TM gap above band 7 of a hexagonal photonic crystal of round rods, with plane group p3

Light in the plane of an infinite crystal obeys −∇²E = (2πν)² εE, for the field perpendicular to the plane, where ν is 1 over the vacuum wavelength. The cell is spanned by two unit vectors 120° apart. With centres in fractional coordinates, ε = 9 in discs of radius 0.08 centred at (13/30, 1/3), (2/3, 0.1) and (0.9, 17/30); ε = 9 in discs of radius 0.06 centred at (1/6, 1/2), (1/3, 5/6) and (1/2, 2/3); and ε = 2 elsewhere. Bound max ν₇(k) and min ν₈(k) over the Brillouin zone.

Bounds, including that on |k|, are rounded outwards (lower ones down, upper ones up). So are the percentages that bound gap/midgap, which come from the printed bounds on ν.

Wave vectors are listed in the reciprocal basis, so exp(2πi G·r) is periodic for integers G = (h, j), and |G|² = (4/3)[h² + hj + j²]. The discs fill f = 3×π×0.08²/(√3/2) ≈ 0.06965 and 3×π×0.06²/(√3/2) ≈ 0.03918 of the cell. So ε has mean 2.762 and Fourier coefficients 7 × Σ f F S, where F = 2J₁(x)/x at x = 2π|G| × radius, and S is the mean of exp(−2πi G·r) over the centres. These are the first few, with each entry calculated from unrounded values:

G | G² | x | F | S | coefficient
(1, 0) | 4/3 | 0.58, 0.44 | 0.958, 0.976 | −0.202 + 0.349i, −0.333 − 0.577i | −0.183 + 0.008i
(1, 1) | 4 | 1.01, 0.75 | 0.879, 0.931 | −0.256 + 0.594i, 0.167 − 0.289i | −0.067 + 0.181i
(2, 0) | 16/3 | 1.16, 0.87 | 0.841, 0.908 | 0.159 + 0.276i, 0 | 0.065 + 0.113i
(1, 2) | 28/3 | 1.54, 1.15 | 0.733, 0.843 | 0.819 − 0.018i, 0.667 | 0.447 − 0.006i
(2, 1) | 28/3 | 1.54, 1.15 | 0.733, 0.843 | −0.425 − 0.700i, −0.333 + 0.577i | −0.229 − 0.117i
(3, 0) | 12 | 1.74, 1.31 | 0.666, 0.801 | 0.127, −0.333 | −0.032
(2, 2) | 16 | 2.01, 1.51 | 0.573, 0.741 | −0.348 + 0.274i, −0.5 − 0.866i | −0.199 − 0.100i

Write [g] for a function's matrix in the kept plane waves. Ritz's method, with [ε], gives upper bounds. By Cauchy–Schwarz, multiplication by a positive g is at least the operator that is [1/g]⁻¹ on those waves and 0 on the rest. Apply that to g = c − ε, with a constant c > 9. The omitted waves then decouple and see ε = c. So replacing [ε] by c − [1/g]⁻¹ gives lower bounds, so long as each omitted wave has |k + G|² ≥ cν².

Symmetry and time reversal leave 1/6 of the zone, a triangle with corners Γ = (0, 0), K′ = (2/3, −1/3) and K = (1/3, 1/3). There |k| ≤ 0.667, so c = (least omitted |G| − 0.667)²/1.16², rounded down, serves up to ν = 1.16. Where a coarse search puts the edges:

waves | next G² | c | ν₇ at K′ | ν₈ at M = (1/2, 0) | time
13 | 16/3 | 2 | ≤ 1.014, no lower bound | ≤ 1.019, no lower bound | 4 ms
43 | 52/3 | 9.08 | [0.697, 0.930] | [0.723, 1.010] | 13 ms
121 | 48 | 29.1 | [0.901, 0.913] | [0.9922, 1.0009] | 64 ms
349 | 388/3 | 85.1 | [0.9086, 0.9105] | [0.9976, 0.9990] | 1.0 s

With 349 waves, the symmetry points and corners have:

k | vacuum ν² | ν₇ | ν₈
Γ | 0, 4/3 (×6), 4 (×6) | [0.762, 0.763] | [1.090, 1.092]
M = (1/2, 0) | 1/3 (×2), 1 (×2), 7/3 (×4) | [0.900, 0.902] | [0.997, 0.999]
K′ | 4/9 (×3), 16/9 (×3), 28/9 (×6) | [0.908, 0.911] | [1.029, 1.031]

The quadratic form is convex in k. So on a triangle, the top Ritz value in the centre's seven lowest states is greatest at a corner, and bounds ν₇ from above. Five triangles give ν₇ ≤ 0.9479:

corners | its ν there
Γ, (1/3, −1/6), (1/6, 1/6) | 0.7697, 0.8802, 0.8796
(1/6, 1/6), (1/3, −1/6), (1/3, 1/12) | 0.8747, 0.8766, 0.9024
(1/6, 1/6), (1/3, 1/12), K | 0.8898, 0.8995, 0.9347
(1/3, −1/6), (1/2, 0), K | 0.8968, 0.9128, 0.9479
(1/3, −1/6), K′, (1/2, 0) | 0.9024, 0.9362, 0.9152

For ν₈, take the lower-bound form, replace it by its tangent in k at the centre, and add a large penalty, of rank seven, on its own seven lowest states there. The least eigenvalue is then at most ν₈², and concave in k, so it's least at a corner. Five triangles give ν₈ ≥ 0.9578:

corners | its ν there
Γ, (1/3, −1/6), (1/6, 1/6) | 1.0782, 1.0125, 1.0078
(1/6, 1/6), (1/3, −1/6), (1/3, 1/12) | 1.0189, 1.0154, 0.9951
(1/6, 1/6), (1/3, 1/12), K | 1.0058, 0.9961, 0.9947
(1/3, −1/6), (1/2, 0), K | 0.9740, 0.9932, 0.9578
(1/3, −1/6), K′, (1/2, 0) | 0.9843, 1.0107, 0.9657

Now bisect the worst cell repeatedly, each half keeping its parent's bound if that is better.

triangles | max ν₇ ≤ | min ν₈ ≥ | gap/midgap ≥ | time
1 + 1 | 0.9980 | 0.8911 | not proved | 0.2 s
5 + 5 | 0.9479 | 0.9578 | 1.0% | 1.6 s
20 + 20 | 0.9119 | 0.9919 | 8.4% | 6.4 s
80 + 80 | 0.9105 | 0.9976 | 9.1% | 28 s

So 0.9105 < ν < 0.9976 has no TM mode. Conversely ν₇ ≥ 0.9086 at K and ν₈ ≤ 0.9990 at M = (1/2, 0), which encloses both edges and limits the ratio to 9.5%. Before rounding, the cutoff's uncertainty in those two levels makes up nearly all of the enclosures' combined width. Those two Ritz states hold 55% and 22% of their electric energy where ε = 9.

TE modes fill this gap: band 7 runs from below 0.776 at Γ to above 1.105 at K′.

With 151 waves and other sizes:

radius | max ν₇ | min ν₈
0.065, 0.045 | [0.968, 0.988] | [1.030, 1.039]
0.075, 0.055 | [0.920, 0.935] | [1.004, 1.015]
0.085, 0.065 | [0.880, 0.891] | [0.974, 0.985]
0.095, 0.075 | [0.847, 0.857] | [0.937, 0.949]

Raising ε anywhere lowers every frequency, so 0.935 < ν < 0.974 stays free of TM modes even if each radius errs independently by up to 0.005.